The fourth gap of the optical superlattice 0.8 cos 2x − cos 4x − 0.8 cos 6x

An atom on the infinite line has H = −d²/dx² + V with V = 0.8 cos 2x − cos 4x − 0.8 cos 6x, of period π, in recoil units. Bound the gap between bands 4 and 5.

Bounds are rounded outwards (lower ones down, upper ones up). Percentages, and bounds on the gap for this V, come from the printed numbers.

V is even, so by Floquet theory gap n lies between the levels aₙ and bₙ that grow out of cos nx and sin nx. Here they are a₄ and b₄, of period π. Subdividing the period proves V ≥ v = −1.21, against −2.6 from the amplitudes alone.

a₄ is the third level among 1, cos 2x, cos 4x, …, where
V × 1 = 0.8 cos 2x − cos 4x − 0.8 cos 6x
V cos 2x = 0.4 − 0.5 cos 2x − 0.5 cos 6x − 0.4 cos 8x
V cos 4x = −0.5 + 0.4 cos 6x − 0.5 cos 8x − 0.4 cos 10x
V cos 6x = −0.4 − 0.5 cos 2x + 0.4 cos 4x + 0.4 cos 8x − 0.5 cos 10x − 0.4 cos 12x
V cos 8x = −0.4 cos 2x − 0.5 cos 4x + 0.4 cos 6x + 0.4 cos 10x − 0.5 cos 12x − 0.4 cos 14x
Twice the mean of f(H − E)g, for f and g up to cos 8x, is the matrix

  [−2E, 0.8, −1, −0.8, 0]
  [0.8, 3.5 − E, 0, −0.5, −0.4]
  [−1, 0, 16 − E, 0.4, −0.5]
  [−0.8, −0.5, 0.4, 36 − E, 0.4]
  [0, −0.4, −0.5, 0.4, 64 − E]

At E = 16.0169 its pivots in Gaussian elimination (exact in sign) are −32.0, −12.5, 0.0144, 7.39 and −0.682. As three are negative, min–max gives a₄ < 16.0169. On the omitted waves H − E ≥ q² + v − E, where q ≥ 10 is the wave number. So the Schur complement is at least the matrix minus Σ uuᵀ/(q² + v − E), with u each wave's column of couplings. For the lower bound take E = 16.015:

omitted | u | denominator
cos 10x | (0, 0, −0.4, −0.5, 0.4) | 100 − 1.21 − 16.015 = 82.775
cos 12x | (0, 0, 0, −0.4, −0.5) | 144 − 1.21 − 16.015 = 126.775
cos 14x | (0, 0, 0, 0, −0.4) | 196 − 1.21 − 16.015 = 178.775

The entries that change are
(3, 3): −0.015 − 0.16/82.775 ≈ −0.01693295
(3, 4): 0.4 − 0.2/82.775 ≈ 0.39758381
(3, 5): −0.5 + 0.16/82.775 ≈ −0.49806705
(4, 4): 19.985 − 0.25/82.775 − 0.16/126.775 ≈ 19.98071769
(4, 5): 0.4 + 0.2/82.775 − 0.2/126.775 ≈ 0.40083859
(5, 5): 47.985 − 0.16/82.775 − 0.25/126.775 − 0.16/178.775 ≈ 47.98020007

The pivots become −32.0, −12.5, 0.0143, 7.51 and 0.339. As only two are negative, a₄ ≥ 16.015.

b₄ is the second level among sin 2x, sin 4x, sin 6x, …, where
V sin 2x = 0.5 sin 2x + 0.8 sin 4x − 0.5 sin 6x − 0.4 sin 8x
V sin 4x = 0.8 sin 2x + 0.4 sin 6x − 0.5 sin 8x − 0.4 sin 10x
V sin 6x = −0.5 sin 2x + 0.4 sin 4x + 0.4 sin 8x − 0.5 sin 10x − 0.4 sin 12x
V sin 8x = −0.4 sin 2x − 0.5 sin 4x + 0.4 sin 6x + 0.4 sin 10x − 0.5 sin 12x − 0.4 sin 14x
V sin 10x = −0.4 sin 4x − 0.5 sin 6x + 0.4 sin 8x + 0.4 sin 12x − 0.5 sin 14x − 0.4 sin 16x
Up to sin 10x the matrix is

  [4.5 − E, 0.8, −0.5, −0.4, 0]
  [0.8, 16 − E, 0.4, −0.5, −0.4]
  [−0.5, 0.4, 36 − E, 0.4, −0.5]
  [−0.4, −0.5, 0.4, 64 − E, 0.4]
  [0, −0.4, −0.5, 0.4, 100 − E]

At E = 16.0411 its pivots are −11.5, 0.0144, 10.7, 10.6 and −3.91. As two are negative, b₄ < 16.0411. For the lower bound take E = 16.041:

omitted | u | denominator
sin 12x | (0, 0, −0.4, −0.5, 0.4) | 144 − 1.21 − 16.041 = 126.749
sin 14x | (0, 0, 0, −0.4, −0.5) | 196 − 1.21 − 16.041 = 178.749
sin 16x | (0, 0, 0, 0, −0.4) | 256 − 1.21 − 16.041 = 238.749

The entries that change are
(3, 3): 19.959 − 0.16/126.749 ≈ 19.95774
(3, 4): 0.4 − 0.2/126.749 ≈ 0.39842
(3, 5): −0.5 + 0.16/126.749 ≈ −0.49874
(4, 4): 47.959 − 0.25/126.749 − 0.16/178.749 ≈ 47.95613
(4, 5): 0.4 + 0.2/126.749 − 0.2/178.749 ≈ 0.40046
(5, 5): 83.959 − 0.16/126.749 − 0.25/178.749 − 0.16/238.749 ≈ 83.95567

The pivots become −11.5, 0.0145, 10.7, 11.1 and 0.978. As only one is negative, b₄ ≥ 16.041.

So 0.0241 ≤ b₄ − a₄ ≤ 0.0261. With other numbers of waves in each sector:

waves | a₄ | b₄ | uncertainty/gap | time
3 | [16.014, 16.032] | [16.0407, 16.0488] | 101% | 2 ms
4 | [16.0148, 16.0222] | [16.0409, 16.0428] | 36% | 2 ms
5 | [16.0150, 16.0169] | [16.04102084, 16.04102122] | 7.3% | 2 ms
6 | [16.01506332, 16.01506378] | [16.04102084, 16.04102112] | 0.0029% | 2 ms
7 | [16.01506332, 16.01506358] | [16.04102084, 16.04102087] | 0.0011% | 2 ms

The gap therefore lies in [0.02595726, 0.02595755].

Perturbatively, a₄ − b₄ is about twice the amplitude for scattering from wave number −4 to 4. Keeping only forward steps:
−4 → −2 → 0 → 2 → 4: 0.4×0.4×0.4×0.4/(12×16×12) ≈ 1.11×10⁻⁵
−4 → −2 → 0 → 4: 0.4×0.4×(−0.5)/(12×16) ≈ −0.000417
−4 → −2 → 2 → 4: 0.4×(−0.5)×0.4/(12×12) ≈ −0.000556
−4 → −2 → 4: 0.4×(−0.4)/12 ≈ −0.0133
−4 → 0 → 2 → 4: (−0.5)×0.4×0.4/(16×12) ≈ −0.000417
−4 → 0 → 4: (−0.5)×(−0.5)/16 ≈ 0.0156
−4 → 2 → 4: (−0.4)×0.4/12 ≈ −0.0133
Twice their sum is about −0.0248, which is 0.955 times the true value.

Changing one amplitude:

amplitude of cos 6x | a₄ − b₄
0.8 | [0.0815, 0.0816]
0 | [0.0284, 0.0285]
−0.4 | [0.00133, 0.00134]
−0.8 | [−0.0260, −0.0259]
−1.6 | [−0.0809, −0.0808]
−2.4 | [−0.136, −0.135]

The change of sign proves that gap 4 closes for some amplitude between −0.8 and −0.4.